A bulk exciton with Rashba coupling in both bands

In effective atomic units, H = ½p² + 0.25(σ_xp_y − σ_yp_x) + 0.1(τ_xp_y − τ_yp_x) − 1/r describes the relative motion at zero total momentum, with Pauli matrices σ and τ for the two carriers and no exchange. Enclose E, the lowest level with J_z = L_z + (σ_z + τ_z)/2 = 2 and odd parity in z, in the 3D continuum.

Bounds are rounded outwards (lower ones down, upper ones up). Gaps and percentages come from the printed numbers.

Without the attraction, H₀ has the lowest band ½p² − √((0.35p_y)² + (0.35p_x)²). Its minimum is at |p| = 0.35, where the energy is E₀ = −0.35²/2 = −0.06125.

Absorbing the coupling into a matrix gauge field costs at most (0.1225 + 0.1225)/2, so the diamagnetic inequality in z > 0 gives E ≥ −0.125 − 0.1225 = −0.2475. Giving 0.24p² to the attraction puts its lowest level in this sector, n = 3, at −(1/18)/0.48. Then the band of H₀ − 0.24p² starts at −0.35²/1.04 = −49/416. Together, E ≥ −0.23353. From above, the trial function r² e^(−λr) with nℓ, m, spin = 3d, 1, ↑↑ has ⟨H⟩ = 0.5λ² − (1/3)λ, and λ = 0.33 gives E ≤ −0.05555.

To prove E ≥ ε, show that H − ε has no negative eigenvalue. For a share t of the kinetic energy, write H − ε = [t(p² + λ²)/2 − 1/r] + W. The bracket is diagonal in the Sturmians, which are Coulomb functions with the common exponent λ and ⟨1/r⟩ = 1. Its entries are tλn − 1, with n = radial nodes + ℓ + 1, so only the first few are negative. If W ≥ 0, then W ≥ WP(PWP)⁻¹PW for any projector P (Aronszajn), and with P on a few Sturmians that leaves a finite matrix. For one function φ, with w = ⟨s, Wφ⟩ on each Sturmian s, the determinant changes sign, so that one negative eigenvalue is lifted, if ⟨φ, Wφ⟩ + Σw²/(tλn − 1) < 0. Sturmians left out of a table have w = 0.

Take t = 0.46, λ = 0.6 and ε = −0.197. Then the band of H₀ − 0.23p² starts at −0.35²/1.08 = −49/432. That is at least ε + tλ²/2 = −0.1142, so W ≥ 0. For the single Sturmian φ with nℓ, m, spin = 3d, 1, ↑↑,
  Wφ = [0.972/r + 0.017 + 0.25(σ_xp_y − σ_yp_x) + 0.1(τ_xp_y − τ_yp_x)]φ.
The table has each operator's element between s and φ at λ = 1. By scaling, w is their sum with the weights 0.017/0.6 ≈ 0.028333, 0.25 and 0.1, plus 0.972 for s = φ.
s (nℓ, m, spin) | overlap | σ_xp_y − σ_yp_x | τ_xp_y − τ_yp_x | w | tλn − 1 | w²/(tλn − 1)
3d, 1, ↑↑ | 3 | 0 | 0 | 1.057 | −0.172 | −6.496
4d, 1, ↑↑ | −√6/2 | 0 | 0 | −0.03470 | 0.104 | 0.01158
4f, 2, ↑↓ | 0 | 0 | −√6 | −0.2449 | 0.104 | 0.5767
4f, 2, ↓↑ | 0 | −√6 | 0 | −0.6124 | 0.104 | 3.606
The last column and ⟨φ, Wφ⟩ = 1.057 add up to −1.2 < 0. That lifts the bracket's only negative entry, so E ≥ −0.197.

Now P takes all Sturmians with n ≤ N. The upper bound is Rayleigh–Ritz's in the same shells, with its own λ, and both are checked in interval arithmetic.
N | functions | λ | t | lower | upper | gap/binding | seconds, given λ
3 | 1 | 0.6 | 0.46 | −0.197 | −0.055 | 1.6 | 0.009
4 | 4 | 0.6 | 0.39 | −0.173 | −0.118 | 0.62 | 0.008
5 | 9 | 0.6 | 0.35 | −0.1581 | −0.1423 | 0.18 | 0.008
7 | 25 | 0.6 | 0.327 | −0.15004 | −0.14877 | 0.014 | 0.01
9 | 49 | 0.5 | 0.39 | −0.149413 | −0.149344 | 7.8e-4 | 0.01
12 | 100 | 0.5 | 0.39 | −0.14938261 | −0.14938201 | 6.8e-6 | 0.02
16 | 196 | 0.5 | 0.39 | −0.14938238070 | −0.14938238000 | 7.9e-9 | 0.04
The binding energy obeys 0.08813238000 ≤ E₀ − E ≤ 0.08813238070, and relative gaps use its lower end. The earlier lower bounds fall short of the best upper one by 111% (diamagnetic inequality), 95.5% (shared kinetic energy) and 54% (one-function projection).

Perturbation theory from −1/18 adds −0.145 (ℓ = 3) at second order. Its total, −0.2006, is below the best lower bound by 58% of the binding energy.

Keeping only the lowest angular momenta, at N = 9 and the same λ, with t searched afresh:
max ℓ | its weight in ψ at N = 16 (uncertified) | lower | upper
2 | 0.3048 | −0.201 | −0.055
3 | 0.4177 | −0.175 | −0.119
4 | 0.2072 | −0.1582 | −0.1435
5 | 0.0501 | −0.1519 | −0.1473
6 | 0.0160 | −0.14991 | −0.14895

The best Ritz function's moments (uncertified), with the first trial's in brackets, are ⟨1/r⟩ ≈ 0.140 (0.110), ⟨r⟩ ≈ 8.16 (10.6), ⟨σ_xp_y − σ_yp_x⟩ ≈ −0.458 (0), ⟨τ_xp_y − τ_yp_x⟩ ≈ −0.442 (0), ⟨σ_z⟩ ≈ 0.130 (1.00) and ⟨σ·τ⟩ ≈ 0.985 (1.00).

Varying a factor on the coupling:
factor | E₀ | binding at least | at most
0.3 | −0.005513 | 0.061582 | 0.061584
0.7 | −0.03001 | 0.076789 | 0.076790
1 | −0.06125 | 0.088132 | 0.088133
1.4 | −0.1201 | 0.101680 | 0.101681

The sector's lowest level of H + g(σ_xp_y − σ_yp_x) is concave in g, and its slope is the mean ⟨σ_xp_y − σ_yp_x⟩. So the chords between lower bounds at ±g and E ≤ −0.14938238000 enclose that mean.
g | lower at g | lower at −g | mean ≥ | ≤
0.07 | −0.18362227000 | −0.11948676970 | −0.490 | −0.427
0.007 | −0.15261168122 | −0.14619640402 | −0.4614 | −0.4551
0.0008 | −0.14974925168 | −0.14901607558 | −0.45859 | −0.45788